Choosing moments to bound the energy of a C₁₂H₁₂ non-Kekulé diradical with one hexagon in the Hubbard model

The molecule is C₁₂H₁₂, with the SMILES [CH2]C1=CC(=C)C(=CC=C)C([CH2])=C1. Its 12 carbons, numbered in that order, have one π orbital each, and the 12 bonds are 1–2–3–4–5, 6–7–8–9, 10–11, 2–12, 4–6, 6–10 and 10–12. The Hamiltonian is H = −t Σ hᵢⱼ + U Σ nᵢ↑nᵢ↓, where hᵢⱼ = Σσ (c†ᵢσ cⱼσ + h.c.) hops along a bond. Here t = 1 and U = 1.5, so energies are in units of t.

E₀ is the lowest energy of this finite lattice model with 12 π electrons. Which of 10 families of constraints raise a lower bound on it most?

Bounds are rounded outwards (lower ones down, upper ones up). Unless stated otherwise, gaps and percentages come from the printed numbers.

The Hückel levels are ±2.333, ±1.671, ±1.414, ±1.265, ±0.405 and 0 (twice), so 12 free electrons leave an open shell, with two in the two orbitals at 0, at a total of −14.18. With the interaction, the best determinant found, with Sᶻ = 1, gives E₀ ≤ −10.1164, and a Lanczos vector of spin 1 over 853,776 determinants gives E₀ ≤ −10.5171. Their difference, 0.4007, serves as the correlation energy.

A ground state makes the matrix ⟨A†B⟩ positive semidefinite for A, B in any list of operators, and has ⟨A†(Σnᵢ − 12)⟩ = 0, so the least ⟨H⟩ under these conditions is a lower bound. The first list has 1, cᵢσ, nᵢ, nᵢ↑nᵢ↓, cᵢ↑cᵢ↓, the spins Sᵢ and their adjoints. Averaging over spin rotations, particle–hole conjugation and the symmetry (3↔12, 4↔10, 5↔11) leaves 199 unknown moments, and the bound is −14.1779, which up to rounding is no better than dropping the interaction. No state has the optimal moments found. They make atom 8 empty, single and double with probabilities p₀ = 0.000, p₁ = 1.000 and p₂ = 0.000, for which Cauchy–Schwarz limits √(⟨h₇₈⟩² + ⟨h₈₉⟩²) to √(8p₁)(√p₀ + √p₂) = 0.00, yet they have √(0.998² + 1.723²) = 1.99.

At atom 2 the equations of motion are
  [c₂↑, H] = −c₁↑ − c₃↑ − c₁₂↑ + 1.5n₂↓c₂↑,
  [n₂↓c₂↑, H] = 1.5n₂↓c₂↑ − (n₂↓c₁↑ − S⁻₂c₁↓ + c†₁↓c₂↑c₂↓) − (n₂↓c₃↑ − S⁻₂c₃↓ + c†₃↓c₂↑c₂↓) − (n₂↓c₁₂↑ − S⁻₂c₁₂↓ + c†₁₂↓c₂↑c₂↓).
They suggest some of these 10 candidates, each taken together with adjoints, spin-rotated images and i ↔ j:
- Hubbard operators: nᵢ↓cᵢ↑ on the 12 atoms
- singlet pairs: cᵢ↑cⱼ↓ − cᵢ↓cⱼ↑ on the 12 bonds
- triplet pairs: cᵢ↑cⱼ↑ on the 12 bonds
- spin-dressed electrons: Sᶻᵢcⱼ↑ + S⁻ᵢcⱼ↓ on the 12 bonds
- charge-dressed electrons: nᵢcⱼ↑ on the 12 bonds
- spin-3/2 operators: S⁺ᵢcⱼ↓ on the 12 bonds
- exchange operators: Sᵢ·Sⱼ on the 12 bonds
- distant spin dressings: Sᶻᵢcₖ↑ + S⁻ᵢcₖ↓ on the 16 pairs i, k two bonds apart
- distant charge dressings: nᵢcₖ↑ on the 16 pairs i, k two bonds apart
- three-site operators: the spin-½ parts of c†cc, one factor per atom, on the 16 connected triples

Each round tries every candidate left. The table gives the share of the remaining gap that it closes, and the best is kept. A row ends when its family is kept, and too large means over 3500 moments. Nothing tried in round 6 reaches 2%, so we stop there. Figures for sets whose bounds aren't printed use unrounded values.

candidate | round 1 | round 2 | round 3 | round 4 | round 5 | round 6
Hubbard operators | 85%
singlet pairs | 40% | 0% | 0% | 0% | 5%
triplet pairs | 0% | 0% | 0% | 0% | 1% | <0.1%
spin-dressed electrons | 0% | 60%
charge-dressed electrons | 55% | 15% | 10% | 7% | too large | too large
spin-3/2 operators | 0% | 0% | 11% | 0% | 0% | 0%
exchange operators | 0% | 0% | 0% | 0% | 0% | 0%
distant spin dressings | 0% | 46% | 39%
distant charge dressings | 0% | 11% | 5% | 2% | too large | too large
three-site operators | 0% | 11% | 36% | 26%

round | added | moments | largest block | seconds for the kept set | E₀ ≥ | gap/correlation energy
1 | Hubbard operators | 258 | 18 | 0.08 | −11.0712 | 138%
2 | spin-dressed electrons | 458 | 34 | 0.2 | −10.7366 | 55%
3 | distant spin dressings | 897 | 52 | 0.9 | −10.6507 | 33%
4 | three-site operators | 3124 | 106 | 21 | −10.6164 | 25%
5 | singlet pairs | 3131 | 106 | 25 | −10.6111 | 23%

The spin-dressed electrons work together with the Hubbard operators: they raise the bound by under 0.001 in round 1, but by 0.3346 in round 2. Once the Hubbard operators are in, the gain from charge-dressed electrons falls from 2.030 to 0.085. Leaving one family out of the final set multiplies its gap by 5.7 (Hubbard operators), 2.8 (spin-dressed electrons), 1.44 (distant spin dressings), 1.42 (three-site operators) and 1.06 (singlet pairs).

Here are some uncertified moments of the optima found, beside the symmetry-averaged trial state's. Spin correlations are left out where the energy needn't fix them yet.

moment | round 1 | round 2 | round 5 | trial state
⟨n₁↑n₁↓⟩ | 0.082 | 0.108 | 0.113 | 0.121
⟨n₂↑n₂↓⟩ | 0.192 | 0.197 | 0.203 | 0.207
⟨n₃↑n₃↓⟩ | 0.120 | 0.150 | 0.161 | 0.167
⟨n₄↑n₄↓⟩ | 0.189 | 0.195 | 0.201 | 0.205
⟨n₅↑n₅↓⟩ | 0.093 | 0.117 | 0.127 | 0.137
⟨n₆↑n₆↓⟩ | 0.166 | 0.189 | 0.197 | 0.201
⟨n₇↑n₇↓⟩ | 0.152 | 0.172 | 0.182 | 0.189
⟨h₁₂⟩ | 1.238 | 1.202 | 1.189 | 1.208
⟨h₂₃⟩ | 1.021 | 1.028 | 1.038 | 1.026
⟨h₃₄⟩ | 1.085 | 1.096 | 1.104 | 1.085
⟨h₄₅⟩ | 1.302 | 1.278 | 1.283 | 1.318
⟨h₄₆⟩ | 0.836 | 0.834 | 0.821 | 0.798
⟨h₆₇⟩ | 1.281 | 1.338 | 1.366 | 1.392
⟨h₇₈⟩ | 1.053 | 1.014 | 0.984 | 0.967
⟨S₁·S₂⟩ | – | −0.236 | −0.217 | −0.219
⟨S₂·S₃⟩ | – | −0.173 | −0.152 | −0.149
⟨S₃·S₄⟩ | – | −0.198 | −0.174 | −0.167
⟨S₄·S₅⟩ | – | −0.262 | −0.249 | −0.256
⟨S₄·S₆⟩ | – | −0.114 | −0.088 | −0.081
⟨S₆·S₇⟩ | – | −0.279 | −0.263 | −0.267

With the multipliers checked in interval arithmetic, the families kept give −10.6111 ≤ E₀ ≤ −10.5171. For other values of U, here is the bracket with the first list and Hubbard operators, and the share of it that one more family closes.

U | 1 | 2 | 4 | 8 | 16
E₀ ≤ | −11.619 | −9.528 | −6.586 | −3.779 | −1.969
E₀ ≥ | −11.977 | −10.269 | −7.820 | −5.072 | −2.849
singlet pairs | 0% | 0% | 0% | 0% | 0%
triplet pairs | 0% | 0% | 0% | 0% | 0%
spin-dressed electrons | 61% | 60% | 56% | 56% | 59%
charge-dressed electrons | 14% | 17% | 20% | 20% | 16%
spin-3/2 operators | 0% | 0% | 0% | 0% | 0%
exchange operators | 0% | 0% | 0% | 0% | 0%
distant spin dressings | 50% | 42% | 32% | 21% | 11%
distant charge dressings | 14% | 8% | 4% | 1% | 0.1%
three-site operators | 10% | 12% | 13% | 10% | 5%